Free energy of the spin-½ Heisenberg antiferromagnet on the square-kagome lattice with two types of bond at T = 5

The infinite square-kagome lattice has sites A to F in each cell (x,y). With a bare letter meaning cell 0, the bonds of type 1 are the translates of A–C, A–F(0,−1), B–C(1,0), B–F(0,−1), C–D, C–E(−1,0), D–F and E–F; those of type 2 are the translates of A–B, A–D, B–E and D–E. Each site has Pauli matrices σ = (X, Y, Z), and H is the sum of σᵢ·σⱼ over bonds of type 1 and 2 σᵢ·σⱼ over bonds of type 2. Bound f = −T ln tr e^(−H/T) per site.

Bounds are rounded outwards (lower ones down, upper ones up). Gaps and their scale Δ come from the printed numbers, and Δ is rounded up.

Cover the lattice with copies of a tile of N sites. The product of their Gibbs states gives Nf ≤ −T ln tr e^(−H_tile/T) + ⟨cut bonds⟩ (Gibbs–Bogoliubov). For a lower bound, put bonds related by H's symmetries in one class, and divide each coupling in the tile by the share of its class that the tiles keep. H is then the mean of that tiling's symmetric images, and as f is concave in H, Nf is at least the scaled tile's free energy.

The tile 1 = A, 2 = B, 3 = C, 4 = D, 5 = E, 6 = F has these levels.
total spin 0: the characteristic polynomial has the factor E³ + 16E² + 28E − 144, and the levels are −10 − 2√10, −12.992, −5.158, −10 + 2√10, 2.149
total spin 1: −16.269, −10.658, −8.698, −3.863, −2.599, −0.762, −0.471, 3.032, 4.288
total spin 2: the characteristic polynomial has the factor E³ − 2E² − 44E + 48, and the levels are −6.257, 1.067, 5 − √13, 7.191, 5 + √13
total spin 3: 12
With them unrounded, the trace is e^(3.26) + 3e^(3.25) + e^(2.60) + 3e^(2.13) + 3e^(1.74) + … ≈ 214.455, and the cut bonds average zero, so f ≤ −4.4734. Scaling 1–3, 3–4, 4–6, 5–6 by 2 makes the trace e^(3.91) + e^(3.53) + 3e^(3.43) + 3e^(2.92) + 3e^(2.32) + … ≈ 329.7, so f ≥ −4.8319.

These are the bounds from the tiles found to keep the most squared coupling, with times that leave out that search.
N | bonds kept | f ≥ | f ≤ | time
6 | 8 of 12 | −4.8319 | −4.4734 | 0.03 s
12 | 18 of 24 | −4.7210 | −4.4987 | 2 s

Now order the sites by y, then x, then letter. Give each a shield, a few earlier sites, and let h be its bonds to earlier sites. By strong subadditivity, f is at least the mean over sites of ⟨h⟩ − T[S(site and shield) − S(shield)]. Each term alone is at least −T ln λmax(R), where R is e^(−h/T) traced over the site.
A has the earlier neighbour F(0,−1), and R = 2.139. Its shield then grows by B(−1,0), E(−1,0), F(1,−1), F(−1,0).
B has the earlier neighbours A, F(0,−1), and R has eigenvalues 2.189, 3.038 (×3). Its shield then grows by F(1,−1), B(−1,0), E(−1,0).
C has the earlier neighbours A, E(−1,0), B(−1,0), and R has eigenvalues 2.139 (×4), 2.725 (×4). Its shield then grows by B, F(1,−1).
D has the earlier neighbours C, A, and R has eigenvalues 2.189, 3.038 (×3). Its shield then grows by B, F(1,−1), F(−1,0).
E has the earlier neighbours D, B, and R has eigenvalues 2.000, 3.901 (×3). Its shield then grows by F(1,−1), F(−1,0), F(2,−1).
F has the earlier neighbours E, D, and R has eigenvalues 2.000, 2.377 (×3). Its shield then grows by F(−1,0), F(1,−1), F(−2,0).
So −(5/6) ln(2.139 × 3.038 × 2.725 × 3.038 × 3.901 × 2.377) gives f ≥ −5.18. The Markov entropy decomposition instead minimizes that mean over density matrices that agree wherever their images under H's symmetries overlap, with shields grown to k sites. Its gap to the best tiling's f ≤ −4.4987 is given relative to Δ = 1.18, the most that the best lower bound lets f lie below −T ln 2.
k | unknown averages | f ≥ | gap/Δ | time
1 | 9 | −4.7321 | 20% | 0.3 s
2 | 10 | −4.7310 | 20% | 0.3 s
3 | 31 | −4.6448 | 12% | 0.3 s
4 | 122 | −4.6401 | 12% | 0.6 s
5 | 485 | −4.6398 | 12% | 4 s

These are some uncertified averages in the density matrices that attain those bounds, with a dash where none of them holds the sites.
average | k = 1 | k = 2 | k = 5
⟨XX⟩ on A, C | −0.122 | −0.121 | −0.122
⟨XX⟩ on A, B | −0.458 | −0.458 | −0.424
⟨ZZ⟩ on A, B(−1,0) | 0.122 | 0.016 | 0.012
⟨ZZ⟩ on F(0,−1), B(−1,0) | – | −0.086 | −0.001
⟨ZZ⟩ on A, E(−1,0) | 0.122 | 0.200 | 0.012
⟨ZZ⟩ on D, B | 0.333 | 0.333 | 0.193

For comparison, the high-temperature series −T ln 2 − 6T⁻¹ − (8/3)T⁻² + (73/3)T⁻³ is no bound. It is set beside the bounds on f here.
T | k = 4 ≥ | tiles ≤ | series
20 | −14.169 | −14.132 | −14.167
10 | −7.544 | −7.473 | −7.534
5 | −4.641 | −4.498 | −4.578
5/2 | −3.645 | −3.396 | −3.002
5/4 | −3.333 | −3.024 | 5.086